Vibrational levels v = 0 to 3 of ⁸⁷Rb⁹Be

The ²Σ⁺ state of ⁸⁷Rb⁹Be, not rotating and with electron spin ignored, is modelled in cm⁻¹ on the whole line by

H = −2.498 d²/dx² + V, V = 1753y² − 120y⁴ − 10y⁵ + 90y⁶, y = 1 − e⁻ˣ < 1.

Here x = 1.1(r − 3.644) for a bond length r in Å, and the reduced mass 8.1655 u gives the kinetic coefficient K = 2.498. V was fitted to B3LYP/def2-TZVPP energies from 3.21 to 4.54 Å (rms error 0.2 cm⁻¹ about its unrounded minimum) and made to keep a single well outside that range; the rounded numbers define H.

Enclose the eigenvalues E₀ < … < E₃. Could a single Morse curve have these 4 levels? All claims are about this model, not about experiment.

Bounds, including derived ones and any figure marked "at least", are rounded outwards (lower ones down, upper ones up). Unless stated otherwise, widths and differences come from the printed numbers.

A lower bound on E₃ from a trial function needs one on E₄ first. The Morse curve M = 1710(y − 0.0007)² − 1 lies under V, since V − M ≈ 0.9992 + 2.394y + 43y² − 120y⁴ − 10y⁵ + 90y⁶ is never negative for y ≤ 1 (Sturm's theorem). Its levels, 130.6232(v + ½) − 2.498(v + ½)² − 1, are lower bounds by the min–max principle: E₀ ≥ 63.6, E₁ ≥ 189.3, E₂ ≥ 309.9, E₃ ≥ 425.5 and E₄ ≥ 536.2.

As trial functions take φ_v = exp(−(25.8 − v)x − 26.3e⁻ˣ) L_v^(51.6 − 2v)(52.6e⁻ˣ), with L a Laguerre polynomial. They are the eigenfunctions of a Morse curve close to 1727.8y², and their mean energies ε and variances σ² are rational. Kato's inequalities, ε − σ²/(β − ε) ≤ E_v ≤ ε + σ²/(ε − α) for E_(v−1) ≤ α < ε < β ≤ E_(v+1), pass each level's best bound so far to its neighbour. Going down, the first step is 429.99915 − 0.5400/(536.2 − 429.99915) for E₃. Going up from E₀ ≤ 65.4325, the first step is 192.32939 + 0.1866/126.89689 for E₁.

v | ε | σ² | lower | upper
0 | 65.43245 | 0.1475 | 65.4312 | 65.4325
1 | 192.32939 | 0.1866 | 192.3278 | 192.3309
2 | 313.82783 | 0.3047 | 313.8252 | 313.8304
3 | 429.99915 | 0.5400 | 429.9940 | 430.0038

Lehmann's method uses all functions at once: if (H − λ)(H − 536.2) is negative on a j-dimensional space, at least j levels lie between λ and 536.2, and as at most 4 lie below that, E_(4−j) > λ. Take exp(−(22.8 + k)x − 26.3e⁻ˣ) for k = 0, …, N − 1, which span φ₀ to φ₃ at N = 4. With Ritz values from above, the widths, in parts per million of the fundamental (126.9 cm⁻¹), are as follows. The first row is the table above, and the others are taken before rounding. Only the first row's time includes optimizing the exponents.

functions | E₀ | E₁ | E₂ | E₃ | time
one each | 10 | 24 | 41 | 77 | 500 ms
N = 4 | 0.26 | 3.0 | 7.3 | 35 | 7 ms
N = 8 | <0.001 | 0.012 | 0.34 | 10 | 8 ms
N = 12 | <0.001 | <0.001 | <0.001 | 0.0012 | 10 ms

Combining the same 4 functions divides the width by 38 for E₀, and by 2.2 for E₃. For v = 2, ε is provably below E_v (by 2.0×10⁻⁵), so the mean alone would have been a false upper bound. The best of these enclosures for ⁸⁷Rb⁹Be, rounded outwards, are:

v | E_v | E_v − 2E_(v−1) + E_(v−2)
0 | [65.43191, 65.43192] | –
1 | [192.32891, 192.32892] | –
2 | [313.82785, 313.82786] | [−5.39808, −5.39804]
3 | [429.99770, 429.99771] | [−5.32911, −5.32907]

A Morse spectrum has equal second differences, so these levels are not one. Extrapolating it from the lowest three gives 3E₂ − 3E₁ + E₀ for v = 3. That lies in [429.92870, 429.92877], and is too low by at least 0.068 cm⁻¹.

Gaps and ratios use the printed bounds unless stated. Intermediate decimals and uncertified values are each rounded from full precision.